Bazley's projection for a perturbed oscillator in four dimensions

(a) A particle in four dimensions has H = −∇² + V with V = V₀ + P, V₀ = r²/4 and P = 4/(r² + 4)² (ħ²/2m = 1). E₀ is its lowest energy with angular momentum ℓ = 2. Bound E₀ from below using only matrix elements of 1/P.
(b) As in (a), with V₀ = r².
(c) As in (a), with V₀ = 4r².

Bounds are rounded outwards (lower ones down, upper ones up). Gaps and percentages come from the rounded numbers as printed.

(a) Writing ψ = r²Yf(r), with Y a spherical harmonic, makes f a radial function in 8 dimensions, with ∇²f = f″ + 7f′/r and weight r⁷.

With V₀ alone the levels are eₙ = (1/2)(4n + 8), so E₀ ≥ 4. As P > 0, Cauchy–Schwarz gives P ≥ Σ|φᵢ⟩(M⁻¹)ᵢⱼ⟨φⱼ| over the first few eigenfunctions, with Mᵢⱼ = (φᵢ, φⱼ/P). This leaves all other levels unmoved. Here 1/P = r⁴/4 + 2r² + 4. In units of ‖φ₀‖², integrals are averages over e^(−r²/2), with ⟨rⁿ⁺²⟩/⟨rⁿ⟩ = n + 8.

Start with φ₀ = e^(−r²/4):
  M₀₀ = ⟨4 + 2r² + r⁴/4⟩ = 4 + 16 + 20 = 40
The lowest level moves to 4 + 1/40 = 161/40, which is under e₁ = 6 and so bounds E₀.

Add φ₁ = (1 − r²/8)e^(−r²/4), of energy 6 and squared norm 1/4:
  M₀₁ = ⟨4 + 3r²/2 − r⁶/32⟩ = 4 + 12 − 30 = −14
  M₁₁ = ⟨4 + r² − 3r⁴/16 − r⁶/32 + r⁸/256⟩ = 4 + 8 − 15 − 30 + 105/2 = 39/2
On this span the operator is diag(e) + M⁻¹diag(‖φ‖²) = [[4711/1168, 7/1168], [7/292, 1757/292]]. Its characteristic equation 2336E² − 23478E + 56693 = 0 has no root below 4.0333, which is under e₂ = 8 and so bounds E₀.

Upper bound. Take f = (4 + r²)φ with φ = e^(−r²/3), where the prefactor cancels the denominator of P. Averaging over the normalized φ², ⟨rⁿ⁺²⟩/⟨rⁿ⟩ = 3(n + 8)/4, so ⟨r²⟩ = 6, ⟨r⁴⟩ = 45 and ⟨r⁶⟩ = 405. Then
  norm = ⟨r⁴ + 8r² + 16⟩ = 45 + 48 + 16 = 109
  kinetic = ⟨4r⁶/9 + 8r⁴/9 + 4r²/9⟩ = 180 + 40 + 8/3 = 668/3
  potential = ⟨r⁶/4 + 2r⁴ + 4r² + 4⟩ = 405/4 + 90 + 24 + 4 = 877/4
and E₀ ≤ (668/3 + 877/4)/109 = 5303/1308 < 4.0543.

So 4.0333 ≤ E₀ ≤ 4.0543, a gap of 56% of the shift that P causes (0.0375). Numerically (uncertified) E₀ ≈ 4.03750. On the same scale the lower bounds 4.0000, 4.0250 and 4.0333 miss it by 100%, 33% and 11%, and the upper by 45%.

(b) With V₀ alone the levels are eₙ = 4n + 8, so E₀ ≥ 8. Here 1/P = r⁴/4 + 2r² + 4. In units of ‖φ₀‖², integrals are averages over e^(−r²), with ⟨rⁿ⁺²⟩/⟨rⁿ⟩ = (n + 8)/2.

Start with φ₀ = e^(−r²/2):
  M₀₀ = ⟨4 + 2r² + r⁴/4⟩ = 4 + 8 + 5 = 17
The lowest level moves to 8 + 1/17 = 137/17, which is under e₁ = 12 and so bounds E₀.

Add φ₁ = (1 − r²/4)e^(−r²/2), of energy 12 and squared norm 1/4:
  M₀₁ = ⟨4 + r² − r⁴/4 − r⁶/16⟩ = 4 + 4 − 5 − 15/2 = −9/2
  M₁₁ = ⟨4 − r⁴/2 + r⁸/64⟩ = 4 − 10 + 105/8 = 57/8
On this span the operator is diag(e) + M⁻¹diag(‖φ‖²) = [[2171/269, 3/269], [12/269, 9718/807]]. Its characteristic equation 807E² − 16231E + 78430 = 0 has no root below 8.0705, which is under e₂ = 16 and so bounds E₀.

Upper bound. Take f = (4 + r²)φ with φ = e^(−5r²/8), where the prefactor cancels the denominator of P. Averaging over the normalized φ², ⟨rⁿ⁺²⟩/⟨rⁿ⟩ = 2(n + 8)/5, so ⟨r²⟩ = 16/5, ⟨r⁴⟩ = 64/5 and ⟨r⁶⟩ = 1536/25. Then
  norm = ⟨r⁴ + 8r² + 16⟩ = 64/5 + 128/5 + 16 = 272/5
  kinetic = ⟨25r⁶/16 + 15r⁴/2 + 9r²⟩ = 96 + 96 + 144/5 = 1104/5
  potential = ⟨r⁶ + 8r⁴ + 16r² + 4⟩ = 1536/25 + 512/5 + 256/5 + 4 = 5476/25
and E₀ ≤ (1104/5 + 5476/25)/(272/5) = 2749/340 < 8.0853.

So 8.0705 ≤ E₀ ≤ 8.0853, a gap of 20% of the shift that P causes (0.0736). Numerically (uncertified) E₀ ≈ 8.07355. On the same scale the lower bounds 8.0000, 8.0588 and 8.0705 miss it by 100%, 20% and 4.1%, and the upper by 16%.

(c) With V₀ alone the levels are eₙ = 2(4n + 8), so E₀ ≥ 16. Here 1/P = r⁴/4 + 2r² + 4. In units of ‖φ₀‖², integrals are averages over e^(−2r²), with ⟨rⁿ⁺²⟩/⟨rⁿ⟩ = (n + 8)/4.

Start with φ₀ = e^(−r²):
  M₀₀ = ⟨4 + 2r² + r⁴/4⟩ = 4 + 4 + 5/4 = 37/4
The lowest level moves to 16 + 4/37 = 596/37, which is under e₁ = 24 and so bounds E₀.

Add φ₁ = (1 − r²/2)e^(−r²), of energy 24 and squared norm 1/4:
  M₀₁ = ⟨4 − 3r⁴/4 − r⁶/8⟩ = 4 − 15/4 − 15/8 = −13/8
  M₁₁ = ⟨4 − 2r² − 3r⁴/4 + r⁶/4 + r⁸/16⟩ = 4 − 4 − 15/4 + 15/4 + 105/32 = 105/32
On this span the operator is diag(e) + M⁻¹diag(‖φ‖²) = [[57172/3547, 52/3547], [208/3547, 85424/3547]]. Its characteristic equation 3547E² − 142596E + 1376896 = 0 has no root below 16.1183, which is under e₂ = 32 and so bounds E₀.

Upper bound. Take f = (4 + r²)φ with φ = e^(−7r²/6), where the prefactor cancels the denominator of P. Averaging over the normalized φ², ⟨rⁿ⁺²⟩/⟨rⁿ⟩ = 3(n + 8)/14, so ⟨r²⟩ = 12/7, ⟨r⁴⟩ = 180/49 and ⟨r⁶⟩ = 3240/343. Then
  norm = ⟨r⁴ + 8r² + 16⟩ = 180/49 + 96/7 + 16 = 1636/49
  kinetic = ⟨49r⁶/9 + 308r⁴/9 + 484r²/9⟩ = 360/7 + 880/7 + 1936/21 = 808/3
  potential = ⟨4r⁶ + 32r⁴ + 64r² + 4⟩ = 12960/343 + 5760/49 + 768/7 + 4 = 92284/343
and E₀ ≤ (808/3 + 92284/343)/(1636/49) = 138499/8589 < 16.1252.

So 16.1183 ≤ E₀ ≤ 16.1252, a gap of 5.8% of the shift that P causes (0.119). Numerically (uncertified) E₀ ≈ 16.11949. On the same scale the lower bounds 16.0000, 16.1081 and 16.1183 miss it by 100%, 9.6% and 1.0%, and the upper by 4.8%.